Delsarte–Yudin and Cohn–Woo three-point bounds for 13 axes on ℝP³ with the Gaussian core exp(−3r²)

N = 13 undirected axes in ℝ⁴ act as classical particles. Two at an angle θ have the distance r = sin θ. (As unit quaternions they are orientations of a rigid body, and θ is half the rotation angle.) The energy E sums exp(−3r²) over all 78 pairs, and E₀ is its minimum.

Bounds are rounded outwards (lower ones down, upper ones up). The percentages that pairs and triples leave or close come from the printed bounds, and shares of the slack are rounded so that they add up.

With t = cos²θ, a pair has f(t) = exp(3t − 3). The zonal polynomials of ℝP³ are P₁ = (4t − 1)/3, P₂ = (16t² − 12t + 1)/5, P₃ = (64t³ − 80t² + 24t − 1)/7, P₄ = (256t⁴ − 448t³ + 240t² − 40t + 1)/9, … By the addition theorem, each structure factor S_k = 1 + (2/13) Σ_pairs P_k(t) is a sum of squares. For h = Σ c_k P_k,
E = 84.5 c₀ − 6.5 h(1) + Σ_pairs (f − h) + 6.5 Σ_(k≥1) c_k S_k,
so E₀ ≥ 84.5 c₀ − 6.5 h(1) if h ≤ f and c₁, c₂, … ≥ 0.

Where should h touch f? The uniform moments are ⟨t^j⟩ = 1/4, 1/8, 5/64, … If S₁ to S_m vanished, a particle's 12 partners would have Σ t^j = 13⟨t^j⟩ − 1 = 9/4, 5/8, 1/64, … up to j = m. Rule m, the Gauss or Radau quadrature for these sums, puts w partners at each root t of a polynomial. As f's derivatives are nonnegative, its Hermite interpolant there is an h ≤ f. Each has c_k ≥ 0, and proves E₀ ≥ 6.5 Σ w f. The last column is the rule's own 1 + Σ w P_(m+1)(t), which no real configuration can make negative. All entries are calculated from the unrounded t and w.
m | polynomial | t (w) | f(t) | lower bound | S_(m+1)
1 | 16t − 3 | 3/16 (12) | 0.08738 | 6.815 | −0.65
2 | t(18t − 5) | 0 (3.9), 5/18 (8.1) | 0.04979, 0.1146 | 7.2936 | 1.4
At m = 3, 48t² + 24t − 7 has a root outside (0, 1). Rule 2 has S₄ = 1.7, S₅ = −0.21, S₆ = 1.7, S₇ = 1.0, S₈ = 0.67. Imposing S_k ≥ 0 up to k = 14 gives 7.3007.

For an explicit h of degree 2, round the nodes to 0, 0.3, 0.3 (doubled where h is tangent). Calculated unrounded and shown to 6 decimals, f's divided differences are
order 0: 0.049787, 0.122456, 0.122456
order 1: 0.242231, 0.367369
order 2: 0.417127
h = 0.049787 + 0.242231t + 0.417127t(t − 0.3)
= 0.049787 + 0.117093t + 0.417127t²
= 0.131201 + 0.322454 P₁ + 0.130352 P₂.
Here f − h = t(t − 0.3)² f⁽³⁾(ξ)/6 ≥ 0, h(1) = 0.584007 and E₀ ≥ 7.290.

Could real particles follow rule 2? Call its shells A, B. The polynomials ℓ_a = Σ ℓ_ak P_k that are 1 on shell a and 0 on the others are 0.1 − 2.7 P₁, 0.9 + 2.7 P₁. Sums of their products would be uniform averages, so a pair in shell c, at t, would carry 13 Σ ℓ_ak ℓ_bk P_k(t)/n_k − ℓ_a(1)δ_bc − ℓ_b(1)δ_ac triangles with the other sides a and b, where n_k = 1, 9 counts harmonics. The table uses the unrounded t and ℓ.
ab on c | Gram determinant (best signs) | count
AA on A | 1 | 1.82
AB on A | 0.722 | 1.08
BB on A | 0.444 | 7.02
AA on B | 0.722 | 0.52
AB on B | 0.444 | 3.38
BB on B | 0.459 | 3.72
The counts aren't all integers.

For three distinct particles x, y, z let u = x·y, v = x·z, p = y·z − uv and q = (1 − u²)(1 − v²). The zonal polynomials of the azimuths about x become Q₀ = 1, Q₁ = p, Q₂ = (3p² − q)/2, Q₃ = (5p³ − 3pq)/2, Q₄ = (35p⁴ − 30p²q + 3q²)/8, Q₅ = (63p⁵ − 70p³q + 15pq²)/8, … Averaged over triples, for i, j of the parity of k, M_k[i, j] = 11⟨u^i v^j Q_k⟩ + ⟨u^(i+j) (1 − u²)^k⟩ is positive semidefinite, by the same addition theorem, and the Gram determinant requires q ≥ p². A semidefinite program adds this up to total degree D, and interval arithmetic verifies its bound.
D | moments | nearest shells t (w) with w > 0.06, uncertified | lower bound | seconds
8 | 14 | 0.01 (4.2), 0.28 (7.8) | no gain | 0.3
12 | 33 | 0 (2.9), 0.06 (1.5), 0.28 (7.3), 0.41 (0.2) | 7.3093 | 0.2
16 | 63 | 0.004 (2.8), 0.07 (2), 0.29 (7.2) | 7.3133 | 0.6
20 | 107 | 0.003 (3.3), 0.12 (2), 0.28 (5), 0.33 (1.7) | 7.3162 | 3.2
24 | 168 | 0.003 (3.3), 0.12 (1.6), 0.25 (3.2), 0.32 (3.9) | 7.3163 | 34
At D = 16 the partners aren't all resolved into sharp shells. Each t is a group's mean, and the rms spread about the means is 0.02.

The best of 1000 numerical descents has, numerically, 9 kinds of site, with t from 4×10⁻⁵ to 0.400. Its verified energy gives 7.3163 ≤ E₀ ≤ 7.3558. Random positions average 11.575, so the correlation energy (the amount that the upper bound saves) is 4.219. Pairs alone leave 1.3% of the correlation energy. Triples close 0% of that at D = 8, 15.6% at D = 12, 22.9% at D = 16, 28.1% at D = 20 and 28.3% at D = 24, leaving 0.94%.

At D = 16 the gain over pairs (uncertified) falls to 92% without q ≥ p², 20% without M₁, 3% without M₂, 34% without M₃, 91% without M₄ and 72% without M₅. It stays above 95% without M₀. These tests don't cover the other constraints. At D = 24, S₁ to S₆ are 0.00010, 0.0012, 1.5, 1.5, 0.16, 1.4 in the relaxed optimum and 0.00040, 0.0085, 1.6, 1.2, 0.60, 1.1 in the trial. On the trial, the certificate's slack comes from M₅ (34%), penalized triangles (31%), M₃ (11%), M₂ (10%), M₇ (6%) and smaller terms (8%). No pair's slack can exceed the gap, so interval bounds on it show that a ground state has every r ≥ 0.24.